# A lower bound for every wave function made of electron pairs in fixed orbitals: 6 electrons in 5 orbitals of the molecule CC=BO with its B–O–H9 angle at 145°

The molecule C₂H₅BO (SMILES CC=BO, with its heavy atoms numbered from the left), with its B–O–H9 angle set to 145°. Bond lengths in Å: B–O 1.30. We keep 6 electrons in 5 localized RHF/6-31G* orbitals, and freeze the other 24. Filled in the mean field: 1 = σ(B–O), 2 = p(O), 3 = sp(O). Empty: 4 = p(B), 5 = σ*(B–O). Only h_pp and the Coulomb and exchange integrals are kept, as no others matter below.

H = Σ h_pq E_pq + ½ Σ (pq|rs) (E_pq E_rs − δ_qr E_ps), where E_pq = a†_p↑ a_q↑ + a†_p↓ a_q↓. It is defined by these rounded integrals, in units of 10 millihartree, with h_pq = h_qp and (pq|rs) = (qp|rs) = (rs|pq). Any others are zero.
h11 = −456, h22 = −380, h33 = −394, h44 = −211, h55 = −261
(11|11) = 88, (11|22) = 68, (11|33) = 66, (11|44) = 46, (11|55) = 68, (22|22) = 70, (22|33) = 66, (22|44) = 40, (22|55) = 54, (33|33) = 80, (33|44) = 37, (33|55) = 53, (44|44) = 48, (44|55) = 46, (55|55) = 59
(12|12) = 9, (13|13) = 7, (14|14) = 2, (15|15) = 14, (23|23) = 5, (24|24) = 7, (25|25) = 3, (34|34) = 1, (35|35) = 3, (45|45) = 5

Proved bounds are rounded outwards, the gaps between them come from the printed numbers, and a number after “at most” is rounded up. Means, estimates and other approximate numbers below are rounded one at a time, so a list of them can miss its exact total in the last digit, and one that shows as zero may just be small.

Let E be the lowest energy of 6 electrons among states in which each of these orbitals is either empty or doubly occupied (seniority zero). They include perfect pairing, the antisymmetrized geminal power and pair coupled cluster in these orbitals, so a lower bound on E limits the expectation value of H in any of those wave functions.

## Pairs as hard-core bosons

Let b_p = a_p↓ a_p↑ and N_p = b_p†b_p, which is 0 or 1. The b of different orbitals commute, and b_p b_p† = 1 − N_p. On these states
H = Σ_p (2 h_pp + (pp|pp)) N_p + Σ_{p<q} (4 (pp|qq) − 2 K_pq) N_p N_q + Σ_{p<q} K_pq (b_p†b_q + b_q†b_p),
with K_pq = (pq|pq). Count departures from the mean-field state Φ by x_i = 1 − N_i for its filled orbitals and x_a = N_a for its empty ones. Then the first two sums are
D = −1464 + 320 x1 + 182 x2 + 204 x3 + 98 x4 + 197 x5 + 254 x1x2 + 250 x1x3 − 180 x1x4 − 244 x1x5 + 254 x2x3 − 146 x2x4 − 210 x2x5 − 146 x3x4 − 206 x3x5 + 174 x4x5

## A trial state

Moving a pair from i to a raises D by some Δ. If that were the only excitation, it would have the amplitude −t, with t = K/(Δ/2 + √(Δ²/4 + K²)), and would lower the energy by K t. These are the main ones.

| i → a | K | Δ | t | K t |
| --- | --- | --- | --- | --- |
| 1 → 4 | 2 | 238 | 0.008 | 0.02 |
| 1 → 5 | 14 | 273 | 0.0511 | 0.72 |
| 2 → 4 | 7 | 134 | 0.052 | 0.36 |
| 2 → 5 | 3 | 169 | 0.018 | 0.05 |
| 3 → 4 | 1 | 156 | 0.006 | 0.01 |
| 3 → 5 | 3 | 195 | 0.015 | 0.05 |

Tuning the amplitudes numerically for the lowest energy gives
ψ = exp(−0.01 b4†b1 − 0.05 b5†b1 − 0.05 b4†b2 − 0.01 b5†b2 − 0.01 b5†b3) Φ.
Summing exactly over its 9 configurations gives ⟨x⟩ ≈ (0.003, 0.003, 0.000, 0.003, 0.003). D has the mean −1462.924 and the hops −2.218, both rounded up, so E ≤ −1465.14.

## A nearly linear bound on D

The squares will need a positive multiple of each x, so first get rid of most of D's products. They are large, but they are nearly those of the square of the total charge. With y_i = −x_i and y_a = x_a, the sum Σ y is zero, so we may subtract (Σ λ_p y_p)(Σ y). That takes λ_p + λ_q from the coefficient of each y_p y_q, and λ_p from that of x_p, as x² = x. If every y_p y_q had the same coefficient, taking each λ to be half of it would remove them all. In general we tune the λ numerically for the best final bound, together with the bounds on the products that remain. That tuning allows the square of any combination of the b, or of the b†, and not only the simpler squares in the next section. Tuning the λ, with general squares and nothing rounded, reaches a lower bound of about −1465.16 (computed, not proved). With
λ = (142, 108, 108, 38, 102),
D = −1464 + 178 x1 + 74 x2 + 96 x3 + 60 x4 + 95 x5 + 4 x1x2 + 38 x2x3 + 4 x3x5 + 34 x4x5
Keep each positive product k_ia x_i x_a whose filled and empty orbitals are joined by a hop, and drop the other positive products.
That leaves
D ≥ −1464 + 178 x1 + 74 x2 + 96 x3 + 60 x4 + 95 x5 + 4 x3x5

## Squares that vanish to first order

To first order in its amplitudes, a state like ψ is annihilated by B_i = b_i† + Σ_a t_ia b_a† and by B_a = b_a + Σ_i t_ia b_i. Subtract Σ z_p B_p†B_p from H. Subtract the square of b_i†b_a + t_ia too, with the weight k_ia, which uses up a kept product and costs k_ia t_ia². That removes the hop between i and a exactly if t_ia = K_ia/(z_i + z_a + k_ia). The squares of the B also contain z_p x_p + r_p (1 − x_p), where r_p = Σ_q z_q t_pq², which we round up, and the r are what lowers the bound. A hop c between two filled or two empty orbitals becomes a square when |c| (x_p + x_q) is added, so that is taken from the x too. The z should be as large as all this allows. Subtracting μ Σ y trades the filled orbitals' coefficients against the empty ones'. The numerically tuned value μ = −3 leaves room for
z = (159.4, 57.4, 81.1, 58.3, 93.6)
B1 = b1† + (2/217.7) b4† + (14/253) b5†
B2 = b2† + (7/115.7) b4† + (3/151) b5†
B3 = b3† + (1/139.4) b4† + (3/178.7) b5†
B4 = b4 + (2/217.7) b1 + (7/115.7) b2 + (1/139.4) b3
B5 = b5 + (14/253) b1 + (3/151) b2 + (3/178.7) b3

The squares' cross terms also change the hops between two filled or two empty orbitals, to c = K_pq − Σ_s z_s t_ps t_qs. The table below adds up their unrounded sizes for each orbital, and rounds up. The c are about
8.86 for 1–2, 6.91 for 1–3, 4.94 for 2–3, 4.84 for 4–5

| orbital | coefficient of x, with μ | z | r | sizes of its leftover hops | what is left |
| --- | --- | --- | --- | --- | --- |
| 1 | 175 | 159.4 | 0.292 | 15.78 | 0.112 |
| 2 | 71 | 57.4 | 0.251 | 13.81 | 0.041 |
| 3 | 93 | 81.1 | 0.03 | 11.86 | 0.07 |
| 4 | 63 | 58.3 | 0.228 | 4.85 | 0.078 |
| 5 | 98 | 93.6 | 0.534 | 4.85 | 0.084 |

No leftover is negative. The terms k t² add up to at most 0.002. Hence E ≥ −1464 − 0.292 − 0.251 − 0.03 − 0.228 − 0.534 − 0.002 = −1465.337.

The lower bound is at most 0.20 below the upper bound. Evaluating each nonnegative part in ψ shows where that slack lies.

| part | slack |
| --- | --- |
| the squares for the filled orbitals | 0.02 |
| the squares for the empty orbitals | 0.03 |
| the squares for the leftover hops | 0.14 |
| the squares of the b_i†b_a + t | 0.00 |
| the products that were dropped or bounded | 0.00 |
| the leftover terms in x, and rounding | 0.00 |
| rounding of the total and of the rows above | 0.01 |

## Putting the other hops to work

A hop K between two filled or two empty orbitals was paid for by the plain square of b_p + b_q or its adjoint, which doesn't vanish on ψ. Use the square of B_p + B_q instead. It pays for part of the main hops as well, and should win back up to about K Σ_s (t_ps + t_qs)².

| hop | K | estimated gain |
| --- | --- | --- |
| 1–2 | 9 | 0.09 |
| 1–3 | 7 | 0.04 |
| 2–3 | 5 | 0.03 |
| 4–5 | 5 | 0.06 |

Do this for 1–2, 1–3, 2–3 and 4–5. So subtract Σ Z_pq B_p†B_q, where the matrix Z has z on its diagonal and these K off it, and is positive definite. The amplitudes must now solve Σ_j Z_ij t_ja + Σ_b t_ib Z_ba + k_ia t_ia = K_ia, and r_p = Σ t_pq Z_qs t_sp. With μ = −7, take
z = (171, 67, 88.8, 67, 102.3)
B1 = b1† + 0.0053 b4† + 0.0504 b5†
B2 = b2† + 0.0512 b4† + 0.0131 b5†
B3 = b3† + 0.0041 b4† + 0.0131 b5†
B4 = b4 + 0.0053 b1 + 0.0512 b2 + 0.0041 b3
B5 = b5 + 0.0504 b1 + 0.0131 b2 + 0.0131 b3

The squares' cross terms also change the hops between two filled or two empty orbitals, to c = K_pq − Z_pq − Σ t_ps Z_su t_uq. The table below adds up their unrounded sizes for each orbital, and rounds up. The c are about
−0.10 for 1–2, −0.07 for 1–3, −0.04 for 2–3, −0.12 for 4–5

| orbital | coefficient of x, with μ | z | r | sizes of its leftover hops | what is left |
| --- | --- | --- | --- | --- | --- |
| 1 | 171 | 171 | 0.265 | 0.17 | 0.095 |
| 2 | 67 | 67 | 0.2 | 0.14 | 0.06 |
| 3 | 89 | 88.8 | 0.02 | 0.11 | 0.11 |
| 4 | 67 | 67 | 0.19 | 0.13 | 0.06 |
| 5 | 102 | 102.3 | 0.484 | 0.13 | 0.054 |

No leftover is negative. Rounding the amplitudes leaves hops between filled and empty orbitals whose sizes add up to at most 0.034. The terms k t² add up to at most 0.001. Hence E ≥ −1464 − 0.265 − 0.2 − 0.02 − 0.19 − 0.484 − 0.034 − 0.001 = −1465.194.

The lower bound is at most 0.06 below the upper bound. Evaluating each nonnegative part in ψ shows where that slack lies.

| part | slack |
| --- | --- |
| the squares for the filled orbitals | 0.01 |
| the squares for the empty orbitals | 0.01 |
| the squares for the leftover hops | 0.00 |
| the squares of the b_i†b_a + t | 0.00 |
| the products that were dropped or bounded | 0.00 |
| the leftover terms in x, and rounding | 0.04 |

## Testing a natural-orbital functional

Piris's functional PNOF7 prescribes the means of x_p x_q and b_p†b_q directly, without a wave function. Pair the orbitals as 1–5 and 2–4, and let φ_p = √(⟨x_p⟩(1 − ⟨x_p⟩)). The two orbitals of a pair are excited together, with ⟨b_i†b_a⟩ = −φ_i. Orbitals of different pairs are excited independently, and yet have ⟨b_p†b_q⟩ = −φ_p φ_q. With ⟨x⟩ = 0.003 and 0.004 for the pairs, which is near its minimum, and 0 for any other orbital, its energy is about −1465.19. That is very close to the proved bound, so we draw no conclusion from it.

## Result

So, rounding outwards, −1465.20 ≤ E ≤ −1465.14 is proved for this Hamiltonian. The window is 0.06 wide (about 0.60 millihartree), against the 1.14 by which the upper bound lies below the mean-field determinant. Diagonalizing in floating point gives E ≈ −1465.15, which isn't part of the proof.

# The same method for 10 electrons in 8 orbitals of methanethiol

Methanethiol (CH₄S, SMILES CS). Bond lengths in Å: C–S 1.82; C–H3 1.09; S–H6 1.33. We keep 10 electrons in 8 delocalized RHF/6-31G orbitals, named by their main parts, and freeze the other 16. Filled in the mean field: 1 = σ(S–H6) + σ(C–S) + sp(S), 2 = σ(C–H3), 3 = σ(S–H6) + σ(C–H3) − σ(C–S), 4 = σ(S–H6) − σ(C–H3) + σ(C–S) − sp(S), 5 = p(S). Empty: 6 = σ*(C–S) + σ*(S–H6), 7 = σ*(C–S) − σ*(S–H6), 8 = σ*(C–H3). Only h_pp and the Coulomb and exchange integrals are kept, as no others matter below.

H = Σ h_pq E_pq + ½ Σ (pq|rs) (E_pq E_rs − δ_qr E_ps), where E_pq = a†_p↑ a_q↑ + a†_p↓ a_q↓. It is defined by these rounded integrals, in units of 10 millihartree, with h_pq = h_qp and (pq|rs) = (qp|rs) = (rs|pq). Any others are zero.
h11 = −440, h22 = −363, h33 = −373, h44 = −364, h55 = −360, h66 = −337, h77 = −317, h88 = −254
(11|11) = 50, (11|22) = 34, (11|33) = 42, (11|44) = 41, (11|55) = 43, (11|66) = 42, (11|77) = 44, (11|88) = 29, (22|22) = 55, (22|33) = 33, (22|44) = 31, (22|55) = 28, (22|66) = 38, (22|77) = 29, (22|88) = 55, (33|33) = 41, (33|44) = 36, (33|55) = 36, (33|66) = 40, (33|77) = 41, (33|88) = 31, (44|44) = 43, (44|55) = 39, (44|66) = 39, (44|77) = 36, (44|88) = 28, (55|55) = 45, (55|66) = 37, (55|77) = 37, (55|88) = 24, (66|66) = 46, (66|77) = 36, (66|88) = 37, (77|77) = 50, (77|88) = 25, (88|88) = 62
(12|12) = 6, (13|13) = 9, (14|14) = 7, (15|15) = 7, (16|16) = 5, (17|17) = 6, (18|18) = 1, (23|23) = 5, (24|24) = 4, (25|25) = 2, (26|26) = 4, (27|27) = 1, (28|28) = 12, (34|34) = 5, (35|35) = 2, (36|36) = 7, (37|37) = 8, (38|38) = 2, (45|45) = 3, (46|46) = 6, (47|47) = 4, (48|48) = 2, (56|56) = 2, (57|57) = 2, (58|58) = 1, (67|67) = 4, (68|68) = 2, (78|78) = 1

Let E be the lowest energy of 10 electrons among states in which each of these orbitals is either empty or doubly occupied (seniority zero).

## Pairs as hard-core bosons

On these states
H = Σ_p (2 h_pp + (pp|pp)) N_p + Σ_{p<q} (4 (pp|qq) − 2 K_pq) N_p N_q + Σ_{p<q} K_pq (b_p†b_q + b_q†b_p),
with K_pq = (pq|pq). Count departures from the mean-field state Φ by x_i = 1 − N_i for its filled orbitals and x_a = N_a for its empty ones. Then the first two sums are
D = −2214 + 248 x1 + 201 x2 + 159 x3 + 135 x4 + 119 x5 + 108 x6 + 122 x7 + 186 x8 + 124 x1x2 + 150 x1x3 + 150 x1x4 + 158 x1x5 − 158 x1x6 − 164 x1x7 − 114 x1x8 + 122 x2x3 + 116 x2x4 + 108 x2x5 − 144 x2x6 − 114 x2x7 − 196 x2x8 + 134 x3x4 + 140 x3x5 − 146 x3x6 − 148 x3x7 − 120 x3x8 + 150 x4x5 − 144 x4x6 − 136 x4x7 − 108 x4x8 − 144 x5x6 − 144 x5x7 − 94 x5x8 + 136 x6x7 + 144 x6x8 + 98 x7x8

## A trial state

Of the 15 excitations with a nonzero K, we keep only the ten with the largest t.

| i → a | K | Δ | t | K t |
| --- | --- | --- | --- | --- |
| 1 → 6 | 5 | 198 | 0.025 | 0.13 |
| 1 → 7 | 6 | 206 | 0.029 | 0.17 |
| 2 → 6 | 4 | 165 | 0.024 | 0.10 |
| 2 → 8 | 12 | 191 | 0.0626 | 0.75 |
| 3 → 6 | 7 | 121 | 0.0577 | 0.40 |
| 3 → 7 | 8 | 133 | 0.060 | 0.48 |
| 4 → 6 | 6 | 99 | 0.060 | 0.36 |
| 4 → 7 | 4 | 121 | 0.033 | 0.13 |
| 5 → 6 | 2 | 83 | 0.024 | 0.05 |
| 5 → 7 | 2 | 97 | 0.021 | 0.04 |

Tuning the amplitudes numerically for the lowest energy gives
ψ = exp(−0.02 b6†b1 − 0.02 b7†b1 − 0.02 b6†b2 − 0.06 b8†b2 − 0.05 b6†b3 − 0.06 b7†b3 − 0.05 b6†b4 − 0.03 b7†b4 − 0.02 b6†b5 − 0.02 b7†b5) Φ.
Summing exactly over its 35 configurations gives ⟨x⟩ ≈ (0.001, 0.004, 0.006, 0.003, 0.001, 0.006, 0.005, 0.004). D has the mean −2211.8856 and the hops −4.4744, both rounded up, so E ≤ −2216.36.

## A nearly linear bound on D

With y_i = −x_i and y_a = x_a, the sum Σ y is zero, so we may subtract (Σ λ_p y_p)(Σ y). Tuning the λ, with general squares and nothing rounded, reaches a lower bound of about −2216.67 (computed, not proved). With
λ = (73, 52, 70, 64, 59, 85, 62, 50),
D = −2214 + 175 x1 + 149 x2 + 89 x3 + 71 x4 + 60 x5 + 23 x6 + 60 x7 + 136 x8 − x1x2 + 7 x1x3 + 13 x1x4 + 26 x1x5 − 29 x1x7 + 9 x1x8 − 3 x2x5 − 7 x2x6 − 94 x2x8 + 11 x3x5 + 9 x3x6 − 16 x3x7 + 27 x4x5 + 5 x4x6 − 10 x4x7 + 6 x4x8 − 23 x5x7 + 15 x5x8 − 11 x6x7 + 9 x6x8 − 14 x7x8
Keep each positive product k_ia x_i x_a whose filled and empty orbitals are joined by a hop, and drop the other positive products. Bound each negative one by its own x, using x_p (1 − x_q) ≥ 0:
−x1x2 ≥ −x1, −29 x1x7 ≥ −29 x1, −3 x2x5 ≥ −3 x5, −7 x2x6 ≥ −7 x2, −94 x2x8 ≥ −94 x8, −16 x3x7 ≥ −16 x7, −10 x4x7 ≥ −10 x4, −23 x5x7 ≥ −23 x5, −11 x6x7 ≥ −11 x7, −14 x7x8 ≥ −14 x8
That leaves
D ≥ −2214 + 145 x1 + 142 x2 + 89 x3 + 61 x4 + 34 x5 + 23 x6 + 33 x7 + 28 x8 + 9 x1x8 + 9 x3x6 + 5 x4x6 + 6 x4x8 + 15 x5x8

## Squares that vanish to first order

Subtract Σ z_p B_p†B_p from H. Subtract the square of b_i†b_a + t_ia too, with the weight k_ia, which uses up a kept product and costs k_ia t_ia². That removes the hop between i and a exactly if t_ia = K_ia/(z_i + z_a + k_ia). The numerically tuned value μ = −1 leaves room for
z = (115.4, 124.4, 68, 41.9, 19.5, 20.2, 30.8, 27.6)
B1 = b1† + (5/135.6) b6† + (6/146.2) b7† + (1/152) b8†
B2 = b2† + (4/144.6) b6† + (1/155.2) b7† + (12/152) b8†
B3 = b3† + (7/97.2) b6† + (8/98.8) b7† + (2/95.6) b8†
B4 = b4† + (6/67.1) b6† + (4/72.7) b7† + (2/75.5) b8†
B5 = b5† + (2/39.7) b6† + (2/50.3) b7† + (1/62.1) b8†
B6 = b6 + (5/135.6) b1 + (4/144.6) b2 + (7/97.2) b3 + (6/67.1) b4 + (2/39.7) b5
B7 = b7 + (6/146.2) b1 + (1/155.2) b2 + (8/98.8) b3 + (4/72.7) b4 + (2/50.3) b5
B8 = b8 + (1/152) b1 + (12/152) b2 + (2/95.6) b3 + (2/75.5) b4 + (1/62.1) b5

The squares' cross terms also change the hops between two filled or two empty orbitals, to c = K_pq − Σ_s z_s t_ps t_qs. The table below adds up their unrounded sizes for each orbital, and rounds up. The c are about
5.96 for 1–2, 8.84 for 1–3, 6.86 for 1–4, 6.91 for 1–5, 4.90 for 2–3, 3.88 for 2–4, 1.93 for 2–5, 4.72 for 3–4, 1.82 for 3–5, 2.83 for 4–5, 3.16 for 6–7, 1.48 for 6–8, 0.72 for 7–8

| orbital | coefficient of x, with μ | z | r | sizes of its leftover hops | what is left |
| --- | --- | --- | --- | --- | --- |
| 1 | 144 | 115.4 | 0.081 | 28.57 | 0.111 |
| 2 | 141 | 124.4 | 0.189 | 16.67 | 0.119 |
| 3 | 88 | 68 | 0.319 | 20.28 | 0.039 |
| 4 | 60 | 41.9 | 0.275 | 18.29 | 0.085 |
| 5 | 33 | 19.5 | 0.108 | 13.49 | 0.118 |
| 6 | 24 | 20.2 | 0.99 | 4.65 | 0.14 |
| 7 | 34 | 30.8 | 0.804 | 3.88 | 0.124 |
| 8 | 29 | 27.6 | 0.845 | 2.2 | 0.045 |

No leftover is negative. The terms k t² add up to at most 0.096. Hence E ≥ −2214 − 0.081 − 0.189 − 0.319 − 0.275 − 0.108 − 0.99 − 0.804 − 0.845 − 0.096 = −2217.707.

The lower bound is at most 1.35 below the upper bound.

| part | slack |
| --- | --- |
| the squares for the filled orbitals | 0.40 |
| the squares for the empty orbitals | 0.18 |
| the squares for the leftover hops | 0.53 |
| the squares of the b_i†b_a + t | 0.02 |
| the products that were dropped or bounded | 0.21 |
| the leftover terms in x, and rounding | 0.01 |

## Putting the other hops to work

A hop K between two filled or two empty orbitals was paid for by the plain square of b_p + b_q or its adjoint, which doesn't vanish on ψ. Use the square of B_p + B_q instead.

| hop | K | estimated gain |
| --- | --- | --- |
| 1–2 | 6 | 0.08 |
| 1–3 | 9 | 0.25 |
| 1–4 | 7 | 0.18 |
| 1–5 | 7 | 0.10 |
| 2–3 | 5 | 0.14 |
| 2–4 | 4 | 0.11 |
| 2–5 | 2 | 0.03 |
| 3–4 | 5 | 0.23 |
| 3–5 | 2 | 0.06 |
| 4–5 | 3 | 0.09 |
| 6–7 | 4 | 0.24 |
| 6–8 | 2 | 0.08 |
| 7–8 | 1 | 0.03 |

Do this for 1–2, 1–3, 1–4, 1–5, 2–3, 2–4, 2–5, 3–4, 3–5, 4–5, 6–7, 6–8 and 7–8. So subtract Σ Z_pq B_p†B_q, where the matrix Z has z on its diagonal and these K off it, and is positive definite. The amplitudes must now solve Σ_j Z_ij t_ja + Σ_b t_ib Z_ba + k_ia t_ia = K_ia, and r_p = Σ t_pq Z_qs t_sp. With μ = −5, take
z = (139.7, 136.9, 83.7, 55.6, 28.7, 27.6, 37.7, 33.1)
B1 = b1† + 0.0222 b6† + 0.028 b7† + 0.0013 b8†
B2 = b2† + 0.0193 b6† + 0.0012 b7† + 0.0695 b8†
B3 = b3† + 0.0506 b6† + 0.0602 b7† + 0.0118 b8†
B4 = b4† + 0.0598 b6† + 0.0341 b7† + 0.0156 b8†
B5 = b5† + 0.0252 b6† + 0.0221 b7† + 0.0092 b8†
B6 = b6 + 0.0222 b1 + 0.0193 b2 + 0.0506 b3 + 0.0598 b4 + 0.0252 b5
B7 = b7 + 0.028 b1 + 0.0012 b2 + 0.0602 b3 + 0.0341 b4 + 0.0221 b5
B8 = b8 + 0.0013 b1 + 0.0695 b2 + 0.0118 b3 + 0.0156 b4 + 0.0092 b5

The squares' cross terms also change the hops between two filled or two empty orbitals, to c = K_pq − Z_pq − Σ t_ps Z_su t_uq. The table below adds up their unrounded sizes for each orbital, and rounds up. The c are about
−0.02 for 1–2, −0.11 for 1–3, −0.08 for 1–4, −0.04 for 1–5, −0.07 for 2–3, −0.08 for 2–4, −0.04 for 2–5, −0.19 for 3–4, −0.10 for 3–5, −0.09 for 4–5, −0.58 for 6–7, −0.37 for 6–8, −0.18 for 7–8

| orbital | coefficient of x, with μ | z | r | sizes of its leftover hops | what is left |
| --- | --- | --- | --- | --- | --- |
| 1 | 140 | 139.7 | 0.049 | 0.26 | 0.089 |
| 2 | 137 | 136.9 | 0.176 | 0.23 | 0.046 |
| 3 | 84 | 83.7 | 0.241 | 0.48 | 0.061 |
| 4 | 56 | 55.6 | 0.172 | 0.45 | 0.122 |
| 5 | 29 | 28.7 | 0.045 | 0.28 | 0.065 |
| 6 | 28 | 27.6 | 0.669 | 0.95 | 0.119 |
| 7 | 38 | 37.7 | 0.577 | 0.76 | 0.117 |
| 8 | 33 | 33.1 | 0.714 | 0.55 | 0.064 |

No leftover is negative. Rounding the amplitudes leaves hops between filled and empty orbitals whose sizes add up to at most 0.054. The terms k t² add up to at most 0.044. Hence E ≥ −2214 − 0.049 − 0.176 − 0.241 − 0.172 − 0.045 − 0.669 − 0.577 − 0.714 − 0.054 − 0.044 = −2216.741.

The lower bound is at most 0.39 below the upper bound.

| part | slack |
| --- | --- |
| the squares for the filled orbitals | 0.07 |
| the squares for the empty orbitals | 0.03 |
| the squares for the leftover hops | 0.01 |
| the squares of the b_i†b_a + t | 0.00 |
| the products that were dropped or bounded | 0.21 |
| the leftover terms in x, and rounding | 0.06 |
| rounding of the total and of the rows above | 0.01 |

## Testing a natural-orbital functional

Piris's functional PNOF7 prescribes the means of x_p x_q and b_p†b_q directly, without a wave function. Pair the orbitals as 2–8, 3–7 and 4–6, and let φ_p = √(⟨x_p⟩(1 − ⟨x_p⟩)). With ⟨x⟩ = 0.005, 0.006 and 0.007 for the pairs, which is near its minimum, and 0 for any other orbital, its energy is about −2215.98. That is above the proved bound, so this test doesn't rule these means out.

## Result

So, rounding outwards, −2216.75 ≤ E ≤ −2216.36 is proved for this Hamiltonian. The window is 0.39 wide (about 3.9 millihartree), against the 2.36 by which the upper bound lies below the mean-field determinant. Diagonalizing in floating point gives E ≈ −2216.40, which isn't part of the proof.